Consistent marginals for the spin-1 XXZ chain with biquadratic exchange

Each site n ∈ ℤ has a spin Sₙ of length 1 (ħ = 1), and

H = Σₙ [SˣₙSˣₙ₊₁ + SʸₙSʸₙ₊₁ + 0.5 SᶻₙSᶻₙ₊₁ + 0.2 (Sₙ·Sₙ₊₁)²].

Bound the ground-state energy per site, e, by requiring a cluster's density matrix to look translation invariant.

Gaps and percentages come from the printed, rounded numbers, unless stated otherwise.

On S₁…S₅, sharing each term equally among its copies gives

K = (1/4) (Sˣ₁Sˣ₂ + Sʸ₁Sʸ₂ + Sˣ₂Sˣ₃ + Sʸ₂Sʸ₃ + Sˣ₃Sˣ₄ + Sʸ₃Sʸ₄ + Sˣ₄Sˣ₅ + Sʸ₄Sʸ₅) + (1/8) (Sᶻ₁Sᶻ₂ + Sᶻ₂Sᶻ₃ + Sᶻ₃Sᶻ₄ + Sᶻ₄Sᶻ₅) + (1/20) [(S₁·S₂)² + (S₂·S₃)² + (S₃·S₄)² + (S₄·S₅)²],

whose translates add up to H. The lowest sectors of K begin at −0.797103 for total Sᶻ = 0 (51 states), −0.777 for ±1 (45) and −0.647 for ±2 (30). So e ≥ −0.79711 (bounds are verified and rounded outwards). Averaged over translations, the true state has the same reduced density matrix (marginal) on S₁…S₄ and S₂…S₅, and minimizing ⟨K⟩ under that condition raises the bound to −0.78938. To see what matters, each row below requires one more operator to have the same mean on all its copies in the cluster. Each was picked for its gain and simplicity, from up to 13 tried at that step.

operator | copies' means in the previous optimal density matrix | e ≥ | part of the full gain so far | lost if only this row is dropped (from unrounded values)
SˣₙSˣₙ₊₁ + SʸₙSʸₙ₊₁ | −1.18, −1.09, −1.09, −1.18 | −0.79001 | 92% | 9%
SᶻₙSᶻₙ₊₂ | −0.002, −0.014, −0.002 | −0.78983 | 94% | 6%
(Sₙ·Sₙ₊₁)² | 2.279, 2.313, 2.313, 2.279 | −0.78954 | 98% | 5%
SˣₙSˣₙ₊₂ + SʸₙSʸₙ₊₂ | 0.857, 0.853, 0.857 | −0.78944 | 99% | 1%

The multipliers of these conditions add terms that cancel between translates. Rounded, they give the certificate

K′ = 0.16 (Sˣ₁Sˣ₂ + Sʸ₁Sʸ₂) + 0.34 (Sˣ₂Sˣ₃ + Sʸ₂Sʸ₃) + 0.34 (Sˣ₃Sˣ₄ + Sʸ₃Sʸ₄) + 0.16 (Sˣ₄Sˣ₅ + Sʸ₄Sʸ₅) + 0.12 Sᶻ₁Sᶻ₂ + 0.13 Sᶻ₂Sᶻ₃ + 0.13 Sᶻ₃Sᶻ₄ + 0.12 Sᶻ₄Sᶻ₅ + 0.04 (S₁·S₂)² + 0.06 (S₂·S₃)² + 0.06 (S₃·S₄)² + 0.04 (S₄·S₅)² + 0.04 Sᶻ₁Sᶻ₃ − 0.08 Sᶻ₂Sᶻ₄ + 0.04 Sᶻ₃Sᶻ₅ + 0.02 (Sˣ₁Sˣ₃ + Sʸ₁Sʸ₃) − 0.04 (Sˣ₂Sˣ₄ + Sʸ₂Sʸ₄) + 0.02 (Sˣ₃Sˣ₅ + Sʸ₃Sʸ₅).

The lowest sectors of K′ begin at −0.78948 for total Sᶻ = 0, −0.780 for ±1 and −0.666 for ±2. So e ≥ −0.78948. The last row's −0.78944 uses the multipliers before rounding, and the full −0.78938 uses all the conditions, in separate certificates.

Matrix-product states of bond dimension χ give e ≤ −0.753 (χ = 2), −0.764 (χ = 4) and −0.767 (χ = 8 to 32). The best product state found has −0.600, so the correlation energy is about 0.167. The table's three lower bounds impose no condition, equal means for the terms of H, and equal marginals. The gap from the third to −0.767 is given relative to the correlation energy.

cluster | states | no condition | terms of H | marginals | gap | time
S₁S₂ | 9 | −0.892 | −0.892 | −0.892 | 75% | 0.03 s
S₁S₂S₃ | 27 | −0.844 | −0.844 | −0.844 | 46% | 0.04 s
S₁…S₄ | 81 | −0.810 | −0.805 | −0.805 | 23% | 0.1 s
S₁…S₅ | 243 | −0.79711 | −0.790 | −0.78938 | 13% | 0.3 s

Hence −0.78938 ≤ e ≤ −0.767. The lower bound comes from the marginals on S₁…S₅, by a separate certificate that is not printed. On S₁…S₅, operators outside H close 3% of the gap left at −0.790.

uncertified mean | optimum on 5 spins | trial state
SˣₙSˣₙ₊₁ + SʸₙSʸₙ₊₁ | −1.117 | −1.066
SᶻₙSᶻₙ₊₁ | −0.264 | −0.271
(Sₙ·Sₙ₊₁)² | 2.301 | 2.172
SᶻₙSᶻₙ₊₂ | −0.002 | 0.006
SˣₙSˣₙ₊₂ + SʸₙSʸₙ₊₂ | 0.857 | 0.694

The optimum has entropy under 0.01 bits on S₁…S₅ but 1.53 on S₁…S₄, a drop that no translation-invariant state can have.

With coefficient g on O = (Sₙ·Sₙ₊₁)², equal marginals within S₁…S₅ and freshly optimized trial states with χ ≤ 16 give:

g | e ≥ | e ≤ | product state | gap | ⟨O⟩ at the optimum | in the trial state
0.1 | −1.025 | −0.990 | −0.800 | 18% | 2.390 | 2.290
0.2 | −0.78938 | −0.767 | −0.600 | 13% | 2.301 | 2.172
0.3 | −0.5648 | −0.5574 | −0.4000 | 4.7% | 2.185 | 2.020
0.4 | −0.3728 | −0.3649 | −0.2000 | 4.8% | 1.734 | 1.825
0.6 | −0.093 | −0.047 | 0.200 | 19% | 1.198 | 1.346